A moment hierarchy for spins 1/2 on a polyhedron of 8 quadrilaterals and 8 pentagons

All 22 sites have spin s = 1/2. H = Σ J Sᵢ·Sⱼ over 36 bonds:
J = 1 on the path 1–2–…–22, 1–5, 1–8, 2–21, 3–22, 4–17, 6–16, 7–10, 9–12, 9–21, 10–16, 11–15, 13–20, 14–18, 17–22, 19–22
It has 4,194,304 states and 8 site symmetries. Enclose its ground-state energy E₀.

Bounds are rounded outwards (lower ones down, upper ones up). Gaps and percentages come from the printed bounds.

Luttinger–Tisza. As a matrix, J + diag(μ) ⪰ 0 for μ = 2.06 on {1,5,13,14}, 2.33 on {2,4,6,8,12,15,18,20}, 2.71 on {3,7,11,19}, 3.77 on {9,16,17,21} and 3.96 on {10,22}. Then H + ½Σ μSᵢ² is a sum of squares, and E₀ ≥ −½Σ μ s(s+1) = −½(4×2.06×0.75 + 8×2.33×0.75 + 4×2.71×0.75 + 4×3.77×0.75 + 2×3.96×0.75) ≥ −22.770. With s² instead, unentangled states have ⟨H⟩ ≥ −7.590.

Or split H into solvable pieces and their symmetry images, and add up the minima. S(A) sums the spins on the sites A:
  0.5 S₉·S(8,10,12,21) ≥ −0.5×(1/2)×(2 + 1) = −0.75; likewise S₁₆·S(6,10,15,17), S₁₇·S(4,16,18,22) and S₂₁·S(2,9,20,22)
  0.5 S₁₀·S(7,9,11,16) ≥ −0.5×(1/2)×(2 + 1) = −0.75; likewise S₂₂·S(3,17,19,21)
  0.5 S₁·S(2,5,8) ≥ −0.5×(1/2)×(3/2 + 1) = −0.625; likewise S₅·S(1,4,6), S₁₃·S(12,14,20) and S₁₄·S(13,15,18)
  0.5 S₂·S(1,3,21) ≥ −0.5×(1/2)×(3/2 + 1) = −0.625 [8 images]
  0.5 S₃·S(2,4,22) ≥ −0.5×(1/2)×(3/2 + 1) = −0.625; likewise S₇·S(6,8,10), S₁₁·S(10,12,15) and S₁₉·S(18,20,22)
Pairs in several pieces get their full J: 2×0.5 = 1 on 1–2, 1–5, 2–3, 2–21, 3–22, 9–10, 9–21 (and pairs equivalent by symmetry). So E₀ ≥ −4×0.75 − 2×0.75 − 4×0.625 − 8×0.625 − 4×0.625 = −14.5. Luttinger–Tisza's optimum would make 0.5 S₁₀·S(7,9,11,16) ≈ −1.48, below its minimum.

Singlets on 1–5, 2–21, 3–22, 4–17, 6–16, 7–8, 9–12, 10–11, 13–20, 14–15, 18–19 give E₀ ≤ −11×0.75 = −8.25.

Matrix-product states of spin 0 keeping 10, 30, 100 and 300 multiplets (6 s) certify E₀ ≤ −11.621, −11.811, −11.829 and −11.829. From below, minimize ⟨H⟩ over moments that obey ⟨O†O⟩ ≥ 0 for O in a growing span of operators, and two commutator conditions that any ground state meets. Quadratics are Sᵢ·Sⱼ, Sᵢ×Sⱼ and the symmetric traceless tensors SᵢᵃSⱼᵇ. Gaps are relative to the best trial energy, −11.829:
  the identity and the 22 spins, which is Luttinger–Tisza with the best μ (42 moments, <0.1 s): E₀ ≥ −22.713, gap 92%
  + quadratics on the 36 bonds (288 moments, 0.2 s): E₀ ≥ −13.193, gap 12%
  + quadratics on 104 pairs within distance 2 (1580 moments, 4 s): E₀ ≥ −12.807, gap 8.3%
  + ⟨[H, Sᵢ·Sⱼ×Sₖ]⟩ = 0 on connected sites (1580 moments, 4 s): E₀ ≥ −12.795, gap 8.2%
  + ⟨[O†, [H, O]]⟩ ≥ 0 on bonds (1580 moments, 4 s): E₀ ≥ −12.653, gap 7.0%
So −0.5752 ≤ E₀/22 ≤ −0.5376. Entanglement gains at least −7.59 + 11.829 = 4.239, and the enclosure's width, 0.824, is 19% of that.

The quadratics gain 9.906 in reaching −12.807. That bound falls to −12.944 (1% of the gain lost) without Sᵢ·Sⱼ, falls to −13.186 (4% of the gain lost) without Sᵢ×Sⱼ and falls to −12.824 (under 1% of the gain lost) without the tensors.

Uncertified mean ⟨Sᵢ·Sⱼ⟩ in the last relaxation (trial state in brackets), for 60 of the 231 pairs:
  distance 1: −0.319 (−0.157) on 8 pairs like 1–2, −0.359 (−0.616) on 2 pairs like 1–5, −0.387 (−0.386) on 8 pairs like 2–3, −0.378 (−0.386) on 8 pairs like 2–21, −0.367 (−0.353) on 4 pairs like 3–22, −0.345 (−0.327) on 4 pairs like 9–10, −0.210 (−0.225) on 2 pairs like 9–21
  distance 2: 0.070 (−0.009) on 8 pairs like 1–3
  distance 3: −0.051 (−0.0002) on 8 pairs like 1–10
  distance 4: 0.059 (−0.002) on 8 pairs like 1–11
The pieces' gap of 23% arises as the trial state's unrounded correlations give 0.5 S₉·S(8,10,12,21) ≈ −0.66 against −0.75, 0.5 S₁₀·S(7,9,11,16) ≈ −0.68 against −0.75, 0.5 S₁·S(2,5,8) ≈ −0.46 against −0.625, 0.5 S₂·S(1,3,21) ≈ −0.46 against −0.625 and 0.5 S₃·S(2,4,22) ≈ −0.56 against −0.625.

With ⟨H⟩ at most the trial energy, quadratics and commutators certify that in any ground state ⟨Sᵢ·Sⱼ⟩, averaged over the 8 pairs like 1–2, is in [−0.481, −0.059], out of [−0.75, 0.25]. Likewise S(S+1) ≤ 9.2, so the total spin is at most 2.